A moment bootstrap for the Hubbard model on a chain with four-rings and four sites per cell at n = 5/8

Spin-½ electrons move on an infinite one-dimensional lattice with sites A, B, C and D in each cell. Each cell's bonds, with the far end's cell offset in brackets, are of four types:
  α: A–C
  β: A–D, B–C
  γ: B–D
  δ: B–B(1), D–D(1)
Coordination numbers are 2 for A and C, and 4 for B and D.

  H = −Σ_bonds t T_ij + Σ_sites U d_i,

with T_ij = Σ_σ (c†_iσ c_jσ + h.c.), n_i = n_i↑ + n_i↓ and d_i = n_i↑ n_i↓. Here t = 1 and U = 3. There are n = 5/8 electrons per site, or 5/2 per cell, and e is the ground-state energy per site. Which families of operators raise the lower bound on e most?

Bounds on e are rounded outwards (lower ones down, upper ones up), and a tiny safety margin can shift even round values. Gaps and percentages come from the rounded bounds.

For any operators O_a, the matrix ⟨O_a† O_b⟩ is positive semidefinite. The expectation values (moments) of a ground state averaged over the symmetries of H obey this. So the least energy of all symmetric moments that do, and that have the given density, is a lower bound, which a sum of squares certifies. Sites are named by position, so B1 is site B of cell 1. The equations of motion
  [c↑(A0), H] = 3 n↓(A0) c↑(A0) − [c↑(C0) + c↑(D0)],
  [c↑(B1), H] = −[c↑(B0) + c↑(C1) + c↑(D1) + c↑(B2)] + 3 n↓(B1) c↑(B1)
suggest which O to try.

Positive density matrices on single bonds, kept throughout, give e ≥ −1.80693. At that optimum the amplitudes g = ⟨c†_i↑ c_j↑⟩ around site B have Σg² = 0.28235² + 3 × 0.42377² ≈ 0.618, above Pauli's limit ⟨n↑⟩(1 − ⟨n↑⟩) = 0.436 × 0.564 ≈ 0.246. Operators are taken from windows: those of radius 0 to 4, counted in bonds, around the site A0 hold 1, 3, 6, 12 and 20 sites. Taking as O every c_i and c†_i in the largest window gives −1.24986. That optimum has Σg² = 0.2271² + 0.1405² + 2 × 0.2086² ≈ 0.158. The site is empty, spin up, spin down or doubly occupied with probabilities 0.309, 0.3435, 0.3435 and 0.004, for which Cauchy–Schwarz allows 0.3435(√0.309 + √0.004)² ≈ 0.132, so no state has these moments. Adding b_iσ = (2n_i,−σ − 1)c_iσ gives −1.11882. With windows of radius 0, 1, 2, 3 and 4 this bound is −1.80693, −1.80693, −1.21876, −1.13529 and −1.11882.

Upper bounds come from trial states. Uncorrelated sites, filled at random so as to minimize just the on-site terms, have energy 0. A Hartree–Fock state in a doubled cell (local spins up to 0.08, hardly any net spin) gives e ≤ −0.96806. Matrix-product states of bond dimension 16, 40 and 100 give e ≤ −0.97657, −1.02687 and −1.04071. A gap is the distance from a lower bound to −1.04071, relative to the energy 1.04071 gained over the uncorrelated sites.

Each round now tries every remaining family and keeps the best. One-site operators fill the window of radius 3, and the others that of radius 2, which has 6 bonds. Here a pair i, j is a bond; a triple i, j, k is any three connected sites; l is two bonds from i; ñ_i = n_i − 1; S is the spin. Adjoints and all spin components are included. The 4-site ρ is the density matrix of the sites A0 B0 C0 D0 and B0 D0 B1 D1. A ground state also has ⟨[H, O]⟩ = 0, which is tried for number-conserving O of low degree whose equation needs no new moments. Trials above a size limit were skipped. Each entry is the rise of the rounded lower bound, in percent of the distance 0.07811 from −1.11882 to the upper bound, and 0 stands for anything under 0.05.
family | new moments at first | round 1 | round 2 | round 3 | round 4
{n_i, n_i², S_i, c†_i c_j} | 164 | 1.0 | 0 | 0.7 | 0.6
{c_i c_i, c_i c_j} | 56 | 0 | 0 | 0.2 | 0.2
ñ_i c_j | 171 | 15.3 | 4.2 | not tried | not tried
S_i c_j | 183 | 36.8 | kept | kept | kept
c†_i c_j c_j | 168 | 7.5 | 1.9 | not tried | not tried
S_i S_j | 18 | 0 | 0 | 0 | 0
c†_i c_j c_k | 1106 | 11.8 | 14.8 | kept | kept
ñ_i ñ_j c_k | 799 | 0 | 0 | not tried | not tried
S_i c_l | 246 | 14.8 | 10.3 | not tried | not tried
S_i S_l | 28 | 0 | 0 | 0 | 0
4-site ρ | 753 | 26.0 | 9.2 | not tried | not tried
⟨[H, O]⟩ = 0 | 0 | 2.8 | 0.4 | 2.1 | kept
Once c†_i c_j c_k is in, the gain from ⟨[H, O]⟩ = 0 grows from 0.4% to 2.1%. Most of what ñ_i c_j offered in round 1 is also supplied by S_i c_j.

In the ladder each row adds to those above it. The last columns are some uncertified means at one optimum. Sums and limits use their unrounded values.
added | moments | largest matrix | seconds for this solve alone | lower bound | gap | d_i on B and D | T_ij on γ | T_ij on δ | S_i·S_j on γ | S_i·S_j on δ | Σg² | its Cauchy–Schwarz limit
bonds only | 38 | 4 | <0.1 | −1.80693 | 74% | 0.139 | 1.695 | 1.695 | −0.349 | −0.349 | 0.618 | 0.235
c_i | 65 | 20 | <0.1 | −1.24986 | 20% | 0.004 | 0.562 | 0.834 | −0.139 | −0.287 | 0.158 | 0.132
b_i | 129 | 40 | <0.1 | −1.11882 | 7.5% | 0.031 | 0.572 | 0.712 | −0.331 | −0.185 | 0.133 | 0.185
S_i c_j | 312 | 52 | 0.2 | −1.09004 | 4.7% | 0.047 | 0.587 | 0.713 | −0.040 | −0.045 | 0.137 | 0.199
c†_i c_j c_k | 1500 | 106 | 4 | −1.07850 | 3.6% | 0.051 | 0.557 | 0.737 | −0.033 | −0.055 | 0.139 | 0.202
⟨[H, O]⟩ = 0 | 1500 | 106 | 5 | −1.07685 | 3.5% | 0.053 | 0.537 | 0.734 | −0.026 | −0.053 | 0.138 | 0.203
{n_i, n_i², S_i, c†_i c_j} | 1597 | 106 | 6 | −1.07636 | 3.4% | 0.054 | 0.539 | 0.735 | −0.026 | −0.052 | 0.139 | 0.204
A spin with four neighbours has Σ_j S_i·S_j ≥ −1.5. In the row 'b_i', site B holds a spin with probability 0.592, which allows −0.888, yet the sum is −0.907. The later rows respect this to 0.01 at that site.

From the bound −1.07636 after round 4, leaving out c_i costs 0.14942; b_i costs 0.04698; S_i c_j costs 0.01674; c†_i c_j c_k costs 0.01328; ⟨[H, O]⟩ = 0 costs 0.00158; {n_i, n_i², S_i, c†_i c_j} costs 0.00049.

The gap 0.03565 of the best bound splits among the terms of H by the difference of their uncertified means:
term | coefficient per site | mean in the bound | in the best trial state | part of the gap
d_i on A and C | 1.5 | 0.0289 | 0.0364 | 0.011
d_i on B and D | 1.5 | 0.0535 | 0.0645 | 0.017
T_ij on α bonds | −0.25 | 0.9474 | 0.9173 | 0.008
T_ij on β bonds | −0.5 | 0.9225 | 0.9762 | −0.027
T_ij on γ bonds | −0.25 | 0.5387 | 0.5220 | 0.004
T_ij on δ bonds | −0.5 | 0.7345 | 0.6882 | 0.023

Result: −1.07636 ≤ e ≤ −1.04071, a gap of 3.4%. The best mean-field energy found, −0.96806, is too high by 0.07265 to 0.10830.